Quantum Max Cut on a graph with 7 vertices and 11 edges

On 7 qubits, hᵢⱼ = (1 − SWAPᵢⱼ)/2 projects on a singlet. Bound the top eigenvalue λ of Σ hᵢⱼ over the 11 edges 1–2, 1–5, 2–3, 2–5, 3–4, 3–5, 3–7, 4–5, 5–6, 5–7, 6–7.

Bounds are rounded outwards (lower ones down, upper ones up). Percentages come from the printed bounds, and the share of λ that the matching achieves is rounded down.

Any state's score bounds λ from below. A maximum cut, {1,2,4,6,7} | {3,5}, misses 1–2, 3–5, 6–7, and scores 8/2 as a product state. Singlets on the matching 1–5, 3–4, 6–7 leave 1/4 on the other edges, and score 3 + 8/4 = 5.

From above, a star of d edges has Σh ≤ (d+1)/2, so the positive parts of 2⟨h⟩ − 1 form a fractional matching. Its dual, yᵢ + yⱼ ≥ 1 with y = 1/2 on every vertex, gives λ ≤ (11 + 3.5)/2 = 7.25.

Squares of Hermitian operators are nonnegative, and expand by h² = h and {hᵢⱼ, hᵢₖ} = (hᵢⱼ + hᵢₖ − hⱼₖ)/2. Images are under (1 6)(2 7).
  (3 − 2(h₂₃ + h₃₇))² = 9 − 6(h₂₃ + h₃₇) − 2h₂₇, weight 1
  (3 − 2(h₁₂ + h₁₅ + h₂₅))² = 9 − 6(h₁₂ + h₁₅ + h₂₅), weight 1, 2 images
  (3 − 2(h₃₄ + h₃₅ + h₄₅))² = 9 − 6(h₃₄ + h₃₅ + h₄₅), weight 1
The weighted sum is ≥ 0, with constant 9 + 2×9 + 9 = 36. Dropping non-edges, each coefficient of −h should reach 6:
  1–2, 6–7: 6
  1–5, 5–6: 6
  2–3, 3–7: 6
  2–5, 5–7: 6
  3–4: 6
  3–5: 6
  4–5: 6
So λ ≤ 36/6 = 6.

Diagonalization certifies 5.65728 ≤ λ ≤ 5.65729. Measured from the lower end, the stars are 28% off and these squares 6.1%. At level k of a hierarchy, a semidefinite program finds the best sum of squares of degree-k polynomials in Paulis or swaps:
  Pauli level 1 (13 moments): λ ≤ 7.4826, 32% off
  swap level 1 (70 moments): λ ≤ 5.7380, 1.4% off
  Pauli level 2 (70 moments): λ ≤ 5.6907, 0.59% off
  swap level 2 (127 moments, 1 s): λ ≤ 5.65729, <0.001% off

Uncertified ⟨h⟩ at swap level 1 (in brackets, the top eigenstate), for one edge of each symmetry class: 0.72 (0.70) on 1–2, 0.51 (0.50) on 1–5, 0.67 (0.67) on 2–3, 0.24 (0.25) on 2–5, 0.50 (0.42) on 3–4, 0.28 (0.32) on 3–5, 0.68 (0.68) on 4–5. The relaxation puts 7.555 on the 21 pairs within {1…7}, where a total spin ≥ 1/2 allows (7 − 1)(7 + 3)/8 = 7.5. That constraint alone gives 5.7363, closing 2% of the gap.

Total spin 7/2 scores 0. For each lower total spin S, the top eigenvalue, and its bound from swap level 1 with ⟨hS²⟩ = S(S+1)⟨h⟩ imposed:
  S = 5/2, irrep [6,1], dimension 7 − 1 = 6: 3.5; bound 3.501
  S = 3/2, irrep [5,2], dimension 21 − 7 = 14: x/2 ≈ 5.151, where x² − 17x + 69 = 0; bound 5.152
  S = 1/2, irrep [4,3], dimension 35 − 21 = 14: 5.657; bound 5.679
Only S = 1/2 has a bound reaching λ.

By the printed squares alone, the matching achieves 5/6 ≥ 83.3% of λ.